Order of two Bloch levels at Γ in a hexagonal lattice with space group P6̄2m

A particle in the infinite continuum has H = −∇² + V, with

V = 0.3 C₁ − 0.2 C₂ − 0.1 C₃
C₁ = cos z
C₂ = [cos x + cos y + cos(x − y)] cos z
C₃ = [sin(2x − y) − sin(x − 2y) − sin(x + y)] cos z

The coordinates are the phases bᵢ·r of the cell's reciprocal basis, so ∇² = ∂x² + ∂x∂y + ∂y² + 1.5∂z², with energies in units of ħ²b₁²/2m. Reciprocal vectors G = (h, j, l) have integer entries, and |G|² = h² + hj + j² + 1.5l².

At Bloch vector k = (0, 0, 0), sector A is odd under (x, y, z) → (−x, −x + y, z) and (y, x, −z). Sector B is even under (y, x, z) and (−x, −x + y, −z). Bound their lowest levels, E_A and E_B, and Δ = E_B − E_A.

Bounds are rounded outwards (lower ones down, upper ones up), and each term in a sum's upper bound is rounded up. Percentages, and bounds on Δ for this V, come from the printed numbers.

Term by term V ≥ −(0.3×1 + 0.2×3 + 0.1×3) = −1.2, and subdividing the cell proves V ≥ v = −0.637.

Sector A has symmetrized waves of kinetic energy 1, 2.5, 4, …, of which four are needed.

function | kinetic energy t | mean square
f₁ = sin x − sin y − sin(x − y) | 1 | 3/2
f₂ = [sin x − sin y − sin(x − y)] cos z | 2.5 | 3/4
f₃ = [sin 2x − sin 2y − sin(2x − 2y)] cos z | 5.5 | 3/4
f₄ = [cos(3x − 2y) − cos(3x − y) − cos(2x − 3y) + cos(2x + y) + cos(x − 3y) − cos(x + 2y)] cos z | 8.5 | 3/2

C₁f₁ = f₂
C₂f₁ = −f₂ + (1/2) f₃
C₃f₁ = (1/2) f₄
Vf₁ = 0.5 f₂ − 0.1 f₃ − 0.05 f₄

So f₁ has energy θ = 1, and squared couplings (after normalization) w₂ = 0.5²/2 = 0.125, w₃ = 0.1²/2 = 0.005 and w₄ = 0.05² = 0.0025. Orthogonal to f₁, H ≥ t + v ≥ 2.5 − 0.637 = 1.863. By the Schur complement, any E below 1.863 with Σ w/(t + v − E) ≤ θ − E is a lower bound. At E = 0.87 the sum is 0.125/0.993 + 0.005/3.993 + 0.0025/6.993 ≤ 0.126 + 0.002 + 0.001 = 0.129, and θ − E = 0.13, so E_A ≥ 0.87. Temple's inequality, with variance Σw = 0.1325 and the second level at least 1.863, gives 1 − 0.1325/0.863 ≥ 0.84. V averages 0 in f₂, so f₁ + u f₂ has energy (1 + 0.5 u + 1.25 u²)/(1 + 0.5 u²), and u = −0.32 gives E_A ≤ 0.93.

Sector B starts at t = 0, 1, 1.5, …, of which four are needed.

function | t | mean square
g₁ = 1 | 0 | 1
g₂ = cos z | 1.5 | 1/2
g₃ = [cos x + cos y + cos(x − y)] cos z | 2.5 | 3/4
g₄ = [sin(2x − y) − sin(x − 2y) − sin(x + y)] cos z | 4.5 | 3/4

C₁g₁ = g₂
C₂g₁ = g₃
C₃g₁ = g₄
Vg₁ = 0.3 g₂ − 0.2 g₃ − 0.1 g₄

Here θ = 0, and w₂ = 0.3²/2 = 0.045, w₃ = 0.2²×(3/4) = 0.03 and w₄ = 0.1²×(3/4) = 0.0075. E must stay below 1 − 0.637 = 0.363. At E = −0.067 the sum is 0.045/0.93 + 0.03/1.93 + 0.0075/3.93 ≤ 0.0484 + 0.0156 + 0.0020 = 0.0660, and θ − E = 0.067, so E_B ≥ −0.067. Temple's inequality, with variance Σw = 0.0825, gives 0 − 0.0825/0.363 ≥ −0.228. V averages 0 in g₂, so g₁ + u g₂ has energy (0.3 u + 0.75 u²)/(1 + 0.5 u²), and u = −0.2 gives E_B ≤ −0.029.

So far −0.997 ≤ Δ ≤ −0.899, which already puts B lower. Now let P project on a sector's n functions of least kinetic energy, listed above or not. Ritz's upper bound ignores the rest. Schur's lower bound keeps the couplings to them, but lowers V to −0.637 among them. Aronszajn's lowers W = V + 0.637 ≥ 0 to WP(PWP)⁻¹PW, and also bounds the second level, which Temple's inequality needs.

sector | n | Ritz (upper) | Schur | Aronszajn | Temple | (upper − best lower)/splitting | time
A | 1 | 1.00 | 0.87 | 0.89 | 0.88 | 11% | 5 ms
A | 3 | 0.9208 | 0.9185 | 0.9186 | 0.9143 | 0.23% | 4 ms
A | 7 | 0.91917 | 0.91878 | 0.91879 | 0.91754 | 0.039% | 5 ms
A | 16 | 0.91881971 | 0.91881909 | 0.91881910 | 0.91881463 | 6.3×10⁻⁵% | 6 ms
B | 1 | 0.000 | −0.066 | −0.061 | −0.228 | 6.3% | 5 ms
B | 3 | −0.029 | −0.048 | −0.048 | −0.070 | 2.0% | 7 ms
B | 7 | −0.0418 | −0.0441 | −0.0440 | −0.0510 | 0.23% | 5 ms
B | 16 | −0.043739 | −0.043762 | −0.043762 | −0.043941 | 0.0024% | 6 ms
B | 37 | −0.04376041 | −0.04376044 | −0.04376044 | −0.04376075 | 3.1×10⁻⁶% | 9 ms

Hence −0.96258015 ≤ Δ ≤ −0.96257951, and B is lower. Among all the levels at this k (uncertified), E_A is band 2 and E_B is band 1.

First-order perturbation theory gives Δ = −1. Second order gives 1 − 0.125/1.5 − 0.005/4.5 − 0.0025/7.5 ≈ 0.915222 for A, which is provably too low, by about 0.37% of |Δ|. For B it gives 0 − 0.045/1.5 − 0.03/2.5 − 0.0075/4.5 ≈ −0.043667, which is provably too high, by about 0.0097% of |Δ|.

With λV in place of V, the two unrounded second-order sums predict Δ ≈ −1 + 0.04111 λ².

λ | predicted | certified Δ
−1 | −0.959 | [−0.963, −0.962]
0.25 | −0.997 | [−0.998, −0.997]
0.5 | −0.990 | [−0.990, −0.989]
1 | −0.959 | [−0.963, −0.962]
2 | −0.836 | [−0.882, −0.881]
4 | −0.342 | [−0.741, −0.740]